Two-sided Dirac bounds for a quark with scalar confinement

In the continuum in two dimensions (ħ = c = 1, unit mass), the radial Dirac equations are G′ + κG/r = (1 + S + E − V)F and F′ − κF/r = (1 + S − E + V)G, with V = −0.8/√(r² + 1) and S = 0.05√r. Bound the lowest level above −1 for κ = −1/2, κ = −3/2 and κ = 1/2. Errors are relative to E.

Bounds are rounded outwards (lower ones down, upper ones up). Errors come from the printed numbers.

Eliminating F shows that Q = ∫[(G′ + κG/r)²/(1 + S + E − V) + (1 + S − E + V)G²] dr vanishes on an eigenfunction. Its denominator is positive for E > −1, as V ≤ S. Completing the square with any guess y(r) for −F/G gives Q ≥ ∫(1 + y²)(L − E)G² dr, where L = V + ((1 + S)(1 − y²) + y′ − 2κy/r)/(1 + y²). So E ≥ inf L. Since Q falls as E rises, any G with Q < 0 at a trial energy puts a level below it (Talman's minimax). Averages are taken in G². From a simple start, and with coefficients from convex optimization, each step adds the term that does best and can be rounded and proved in interval arithmetic, with near ties going to the shorter formula. A few of the others, picked by rank, are compared with it, using unrounded and uncertified optima. The tables give L at a few radii, the lower bound's error, and the time to round and prove it. Errors are measured from the middle of a validated node count's interval.

Take κ = −1/2.
1. With y = 0.3, L = V + (0.91(1 + S) + 0.3/r)/1.09 ≥ 0.585, tightest at r ≈ 0.94.
2. Adding r/√(4 + r²) removes 91% of the error. That gain would be 97% as large with e^(−r) and 55% with r/(0.04 + r²). With y = 0.04 + 0.386r/√(4 + r²), y′ + y/r = 0.04/r + 0.386(8 + r²)/(4 + r²)^(3/2) and L ≥ 0.718, tightest at r ≈ 0.57 and 3.2.
3. Adding r/(1 + r²) removes 86% of the error. That gain would be 97% as large with r/√(1 + r²) and 35% with e^(−5r). With y = 0.0003 + 0.39r/√(4 + r²) + 0.0614r/(1 + r²), y′ + y/r = 0.0003/r + 0.39(8 + r²)/(4 + r²)^(3/2) + 0.1228/(1 + r²)² and L ≥ 0.7295, tightest at r ≈ 0.057, 0.75 and 2.2.
A node count gives 0.731413 < E < 0.731414.
step | L(0.2) | L(0.66) | L(1.4) | L(2.6) | L(5) | error | time
1 | 1.445 | 0.618 | 0.616 | 0.721 | 0.826 | 20% | 20 ms
2 | 0.804 | 0.719 | 0.733 | 0.720 | 0.728 | 1.8% | 0.1 s
3 | 0.7325 | 0.7297 | 0.7310 | 0.7302 | 0.7543 | 0.26% | 0.2 s
G = √r e^(−0.56r) has ⟨V + S⟩ ≈ −0.39495 and ⟨0.56²/(1.745 + S − V)⟩ ≈ 0.13911, whose sum is below −0.255, so E ≤ 0.745 (1.9%). G = √r e^(−0.833√(r² + 2.25)) has ⟨V + S⟩ ≈ −0.4141002 and ⟨(0.833r/√(2.25 + r²))²/(1.73157 + S − V)⟩ ≈ 0.1456599, whose sum is below −0.26843, so E ≤ 0.73157 (0.021%). The Schrödinger equation gives about 0.7435, rest mass included, which these bounds exclude even without the node count.

Take κ = −3/2.
1. With y = 0.26, L = V + (0.9324(1 + S) + 0.78/r)/1.0676 ≥ 0.937, tightest at r ≈ 2.5.
2. Adding r/(1 + r) removes 89% of the error. That gain would be 99% as large with e^(−0.5r). The constant drops out. With y = 0.325r/(1 + r), y′ + 3y/r = 0.325(4 + 3r)/(1 + r)² and L ≥ 0.9609, tightest at r ≈ 2.9.
3. Adding r/(0.25 + r²) removes 76% of the error. That gain would be 85% as large with r/√(0.25 + r²). With y = 0.33r/(1 + r) − 0.0202r/(0.25 + r²), y′ + 3y/r = 0.33(4 + 3r)/(1 + r)² − 0.3232(1 + 2r²)/(1 + 4r²)² and L ≥ 0.96319, tightest at r ≈ 1.5 and 4.1.
A node count gives 0.9639319 < E < 0.9639320.
step | L(0.8) | L(1.9) | L(3.3) | L(5.1) | L(8) | error | time
1 | 1.201 | 0.945 | 0.942 | 0.961 | 0.989 | 2.8% | 20 ms
2 | 1.0062 | 0.9622 | 0.9611 | 0.9629 | 0.9700 | 0.31% | 60 ms
3 | 0.97014 | 0.96348 | 0.96341 | 0.96360 | 0.96877 | 0.077% | 0.1 s
G = r^(3/2) e^(−0.55r) has ⟨V + S⟩ ≈ −0.164957 and ⟨0.55²/(1.966 + S − V)⟩ ≈ 0.130852, whose sum is below −0.034, so E ≤ 0.966 (0.21%). G = r^(3/2) e^(−0.632√(r² + 2.25)) has ⟨V + S⟩ ≈ −0.17080958 and ⟨(0.632r/√(2.25 + r²))²/(1.963998 + S − V)⟩ ≈ 0.13480684, whose sum is below −0.036002, so E ≤ 0.963998 (0.0069%).

Take κ = 1/2.
1. With y = −0.736/r + 0.22, y′ − y/r = 1.472/r² − 0.22/r and L ≥ 0.916, tightest at r ≈ 0.00042 and 2.3.
2. Adding 1/(2 + r) removes 99% of the error. That gain would be 96% as large with r/(1 + r). With y = −0.7234/r + 0.3566 − 0.716/(2 + r), y′ − y/r = 1.4468/r² − 0.3566/r + 1.432(1 + r)/(r(2 + r)²) and L ≥ 0.94977, tightest at r ≈ 4.5.
3. Adding r e^(−r) removes 41% of the error. That gain would be 86% as large with e^(−2r). With y = −0.718/r + 0.3643 − 0.7774/(2 + r) + 0.018r e^(−r), y′ − y/r = 1.436/r² − 0.3643/r + 1.5548(1 + r)/(r(2 + r)²) − 0.018r e^(−r) and L ≥ 0.94998, tightest at r ≈ 1.9 and 5.2.
A node count gives 0.9502794 < E < 0.9502795.
step | L(0.5) | L(1.6) | L(2.9) | L(4.7) | L(8) | error | time
1 | 1.178 | 0.937 | 0.921 | 0.953 | 1.001 | 3.6% | 0.1 s
2 | 0.95446 | 0.94984 | 0.95014 | 0.94980 | 0.95327 | 0.054% | 0.4 s
3 | 0.95114 | 0.95012 | 0.95019 | 0.95002 | 0.95158 | 0.032% | 0.4 s
G = r^(3/2) e^(−0.59r) has ⟨V + S⟩ ≈ −0.183159 and ⟨(2/r − 0.59)²/(1.9519 + S − V)⟩ ≈ 0.135021, whose sum is below −0.0481, so E ≤ 0.9519 (0.17%). G = r^(3/2) e^(−0.658√(r² + 1.44)) has ⟨V + S⟩ ≈ −0.18828195 and ⟨(2/r − 0.658r/√(1.44 + r²))²/(1.950325 + S − V)⟩ ≈ 0.13860613, whose sum is below −0.049675, so E ≤ 0.950325 (0.0048%).

Without the node counts, the best bounds above put E(−3/2) − E(−1/2) between 0.2316 and 0.2345, and E(1/2) − E(−3/2) between −0.0141 and −0.0128, which fixes the sign of this spin–orbit splitting.